Temple's bound with a proved gap for an octagonal antiprism in the Hubbard model

The 16 sites have one orbital each, and the 32 bonds are 1–2–…–16, 1–3, 1–15, 1–16, 2–4, 2–16, 3–5, 4–6, 5–7, 6–8, 7–9, 8–10, 9–11, 10–12, 11–13, 12–14, 13–15 and 14–16. The Hamiltonian is H = −t Σ hᵢⱼ + U Σ nᵢ↑nᵢ↓, where hᵢⱼ = Σσ (c†ᵢσ cⱼσ + h.c.) hops along a bond. Here t = −1 and U = 4, so energies are in units of |t|.

With four electrons and total spin 0, this finite lattice model has 5,440 multiplets, with energies E₀ ≤ E₁ ≤ …. We bound E₀ from both sides, using only products of the Hamiltonian with vectors.

Bounds are rounded outwards: lower ones (including Temple's ρ) down, and upper ones (the mean energies) up, after a tiny safety margin that can shift even round values. Differences and percentages come from the printed numbers.

Temple's inequality says that a state with mean energy m and variance σ² gives E₀ ≥ m − σ²/(ρ − m), provided that m < ρ ≤ E₁. It follows from ⟨(H − E₀)(H − ρ)⟩ ≥ 0. A Ritz value for E₁ is an upper bound, so it can't serve as ρ. But the repulsion is positive, so no level Eⱼ falls as U grows, and at U = 0 all are known. The one-electron levels are −2.1796 (twice), −2 (twice), −1.4142 (twice), −0.6488 (twice), −0.4335 (twice), 0, 1.4142 (twice), 3.2620 (twice) and 4. Listing their occupations from the lowest up, the free singlets begin:

level | occupations | energy
E₀ | 22 | −8.7184
E₁–E₄ | 121, 211, 2101, … | −8.5388
E₅–E₁₄ | 1111, 112, 2011, … | −8.3592
E₁₅–E₁₈ | 1021, 1012, 0112, … | −8.1796
E₁₉ | 0022 | −8.0000

The free E₁ gives ρ = −8.539, but at U = 4 the best trial state has m = −8.368019, which is above it. So start from E₁₉ ≥ −8.001 and raise U in steps, with the start and the steps planned from the numerical low spectrum up to the final U. Eⱼ ≥ x means that at most j levels lie below x, so finding i of them in a window under x leaves at most j − i below the window, there and at all larger U. Residuals verify each value to 10⁻⁴ (0.3 s in all, without the planning).

U | known | eigenvalues found below that | conclusion
0.6 | E₁₉ ≥ −8.001 | −8.0145, −8.0145, −8.0174, −8.0174 | E₁₅ ≥ −8.018
1.15 | E₁₅ ≥ −8.018 | −8.0249, −8.0284, −8.0455, −8.0859, −8.0859, −8.0878, −8.0878 | E₈ ≥ −8.088
1.5 | E₈ ≥ −8.088 | −8.0962 | E₇ ≥ −8.097
2.4 | E₇ ≥ −8.097 | −8.1088, −8.1088, −8.1118, −8.1118, −8.1128, −8.1128 | E₁ ≥ −8.113

So ρ = −8.113 is valid at U = 4, whereas such a chain from E₅ or E₁₅ is estimated to end near −8.37 or −8.29. The trial states are Lanczos vectors grown from the free ground singlet, which has Σ⟨nᵢ↑nᵢ↓⟩ = 16×0.01562 = 0.24992, and so m ≈ −8.7184 + 4×0.24992. The tridiagonal matrix begins with −7.72, −0.18, 1.31, 4.56, 5.32 on its diagonal and 1.84, 3.67, 6.14, 6.81 beside it. Lehmann's bound is Temple's for the vector of the same Krylov space that makes it highest. Widths are shares of the 0.650 that m gains in all.

Lanczos steps | m ≥ E₀ | σ² | ρ − m | Temple | width | Lehmann | width
0 | −7.718 | 3.38 | −0.395 | no bound | – | no bound | –
1 | −8.142058 | 0.6786 | 0.029058 | −31.5 | 3594% | −30.4 | 3424%
2 | −8.226 | 0.392 | 0.113 | −11.7 | 534% | −10.54 | 356%
3 | −8.2738 | 0.262 | 0.1608 | −9.91 | 252% | −9.13 | 132%
4 | −8.305 | 0.185 | 0.192 | −9.27 | 148% | −8.72 | 64%
6 | −8.351 | 0.0550 | 0.238 | −8.59 | 37% | −8.46 | 17%
8 | −8.3616 | 0.0181 | 0.2486 | −8.435 | 11% | −8.392 | 4.7%
10 | −8.365 | 0.00862 | 0.252 | −8.400 | 5.4% | −8.377 | 1.8%
12 | −8.36749 | 0.00211 | 0.25449 | −8.3758 | 1.3% | −8.3708 | 0.51%
15 | −8.36796 | 0.000253 | 0.25496 | −8.36896 | 0.15% | −8.36841 | 0.069%
20 | −8.368019 | 0.0000096 | 0.255019 | −8.368057 | 0.0058% | −8.368034 | 0.0023%

Taking E₀ ≈ −8.368019, after six steps the upper bound is off by 0.017 and Temple's by 0.22. The inequality allows the admixed states to sit at ρ, 0.255 above E₀, while their typical excitation energy σ²/(m − E₀) is 0.0550/0.017 ≈ 3.2. The numerical E₁ ≈ −8.045 in place of ρ would narrow Temple's last bracket by a factor of 1.27. Temple's last bound is −8.368057, and Lehmann's best gives −8.368034 ≤ E₀ ≤ −8.368019. This singlet is nondegenerate, with the next at least 0.255019 higher.